Ground-state bootstrap of a loop of three Josephson junctions

Superconducting islands 1 and 2 and the ground, 0, are joined by the junctions 1–0, 1–2 (flux phase π/2) and 2–0. A junction of the default area, 1, has capacitance C and Josephson energy 6, in units of e²/2C. A further capacitance 0.5C joins each of 1–0 and 2–0. H = 4nᵀc⁻¹n + V, where c is the capacitance matrix in units of C, nⱼ = −i ∂/∂φⱼ counts Cooper pairs, with no cut-off, and
  V = −6 cos φ₁ − 6 cos φ₂ + 6 sin(φ₁ − φ₂).
Bound the ground energy E₀ on both sides.

Bounds, including derived ones, are rounded outwards (lower ones down, upper ones up). Gaps and growth factors come from the printed numbers.

Here c = [2.5, −1; −1, 2.5], so the charging energy is (40n₁² + 32n₁n₂ + 40n₂²)/21. The ground state is invariant under (φ₁, φ₂) → (−φ₂, −φ₁). For an angle θ, write i[H, θ] = 2κm with [θ, m] = i, and V′ = i[m, V]. The stationarity of m sin tθ is the recursion 2κt⟨m cos tθ m⟩ = ⟨V′ sin tθ⟩ − ½κt³⟨cos tθ⟩. For instance, at t = 1:
  θ = φ₁: κ = 40/21, m = n₁ + 0.4n₂, V′ = 6 sin φ₁ + 2.4 sin φ₂ + 3.6 cos(φ₁ − φ₂)
    ⟨m cos θ m⟩ = (315 − 100⟨cos φ₁⟩ + 189⟨sin φ₂⟩ − 315⟨cos 2φ₁⟩ − 126⟨cos(φ₁ + φ₂)⟩ + 126⟨cos(φ₁ − φ₂)⟩ + 189⟨sin(2φ₁ − φ₂)⟩)/400
  θ = φ₁ − φ₂: κ = 16/7, m = 0.5n₁ − 0.5n₂, V′ = 3 sin φ₁ − 3 sin φ₂ + 6 cos(φ₁ − φ₂)
    ⟨m cos θ m⟩ = (21⟨cos φ₁⟩ + 21⟨cos φ₂⟩ − 16⟨cos(φ₁ − φ₂)⟩ − 21⟨cos(2φ₁ − φ₂)⟩ − 21⟨cos(φ₁ − 2φ₂)⟩ + 42⟨sin(2φ₁ − 2φ₂)⟩)/64

For a real periodic F, H is the local energy ε = (H exp F)/exp F plus a positive form in the operators ∂ⱼ − ∂ⱼF. Take
  F = 0.9 cos φ₁ + 0.9 cos φ₂ − 0.9 sin(φ₁ − φ₂)
  ∂₁F = −0.9 sin φ₁ − 0.9 cos(φ₁ − φ₂)
  ∂₂F = −0.9 sin φ₂ + 0.9 cos(φ₁ − φ₂)
  ε = (−432 − 750 cos φ₁ + 162 sin φ₁ − 750 cos φ₂ − 162 sin φ₂ + 135 cos 2φ₁ + 108 cos(φ₁ + φ₂) − 108 cos(φ₁ − φ₂) + 690 sin(φ₁ − φ₂) + 135 cos 2φ₂ − 162 sin(2φ₁ − φ₂) − 162 sin(φ₁ − 2φ₂) − 162 cos(2φ₁ − 2φ₂))/175
A sum of squares proves ε ≥ −11.16, so E₀ ≥ −11.16. With more harmonics,
  F = 0.98 cos φ₁ − 0.12 sin φ₁ + 0.97 cos φ₂ + 0.12 sin φ₂ − sin(φ₁ − φ₂) + 0.07 cos(2φ₁ − 2φ₂)
  ε = (−157681 − 224200 cos φ₁ + 46200 sin φ₁ − 225200 cos φ₂ − 46800 sin φ₂ + 47300 cos 2φ₁ − 11760 sin 2φ₁ + 38600 cos(φ₁ + φ₂) + 48 sin(φ₁ + φ₂) − 37448 cos(φ₁ − φ₂) + 187560 sin(φ₁ − φ₂) + 46325 cos 2φ₂ + 11640 sin 2φ₂ − 15348 cos(2φ₁ − φ₂) − 59808 sin(2φ₁ − φ₂) − 15432 cos(φ₁ − 2φ₂) − 59208 sin(φ₁ − 2φ₂) − 26400 cos(2φ₁ − 2φ₂) + 8232 cos(3φ₁ − 2φ₂) − 1008 sin(3φ₁ − 2φ₂) + 8148 cos(2φ₁ − 3φ₂) − 1008 sin(2φ₁ − 3φ₂) − 16800 sin(3φ₁ − 3φ₂) + 1176 cos(4φ₁ − 4φ₂))/52500
Now ε ≥ −10.73, so E₀ ≥ −10.73.

At level L, an operator O combines products of up to L of V's exponentials, and of up to L − 1 with one nⱼ. Every state has ⟨O†O⟩ ≥ 0, and the ground state is stationary and has ⟨O†[H, O]⟩ ≥ 0 too. The least and greatest ⟨H⟩ that they allow bound E₀, by exactly checked semidefinite duals. The gap is from the lower bound to the best trial energy, relative to the zero-point energy, E₀ − min V ≈ 5.34.

L | operators | lower, from ⟨O†O⟩ alone | lower | upper | gap | seconds
1 | 9 | −10.65 | −10.59 | none | 0.064 | 0.07
2 | 33 | −10.263 | −10.2514 | −9.37 | 5.6×10⁻⁴ | 0.4
3 | 75 | −10.2498 | −10.248457 | −10.223 | 1.0×10⁻⁵ | 4

Trial states give E₀ ≤ −9.68 (a product state) and E₀ ≤ −10.248403 (all |nⱼ| ≤ 15). With constraints left out at level 2:

restriction | lower | distance from the best trial energy grows by
no exponential multiplies an nⱼ | −10.307 | ×20
only multiples of one term's angle | −10.2533 | ×1.6
⟨O†[H, O]⟩ ≥ 0 only at level 1, stationarity kept | −10.261 | ×4.2
no new operator uses φ₁ or φ₂ | −10.40 | ×51
no new operator uses φ₁ − φ₂ | −10.2570 | ×2.9

The constraints bound other means too. The last two columns are uncertified.

mean of | certified at level 2, with ⟨H⟩ ≤ the trial energy | an optimum of ⟨O†O⟩ ≥ 0 at level 1 | product state
cos φ₁ | [0.71546, 0.71629] | 0.72 | 0.74
sin(φ₁ − φ₂) | [−0.6975, −0.6962] | −0.70 | −0.59
n₁² | [0.8046, 0.8094] | 0.68 | 0.72
n₁n₂ | [−0.3633, −0.3596] | −0.30 | 0 within 10⁻⁴
cos(φ₁ − φ₂) | [0.40626, 0.40715] | 0.41 | 0.40

O = −0.8 cos φ₁ − sin φ₁ + 0.8 cos φ₂ − sin φ₂ has zero mean, ⟨O[H, O]⟩ ≤ 6.17 and ⟨O²⟩ ≥ 1.244, so E₁ − E₀ ≤ 4.960 (diagonalization gives 4.698). With a flux phase of 0 on junction 1–2 instead, level 2 and a trial state put E₀ in [−12.2324, −12.2290], lower by at least 1.98. With a flux phase of π on junction 1–2 instead, level 2 and a trial state put E₀ in [−5.406, −5.395], higher by at least 4.84. The harmonic approximation min V + ½Σω, with min V ≈ −15.588 and ω ≈ 5.26, 5.97, gives −9.973, which is provably too high.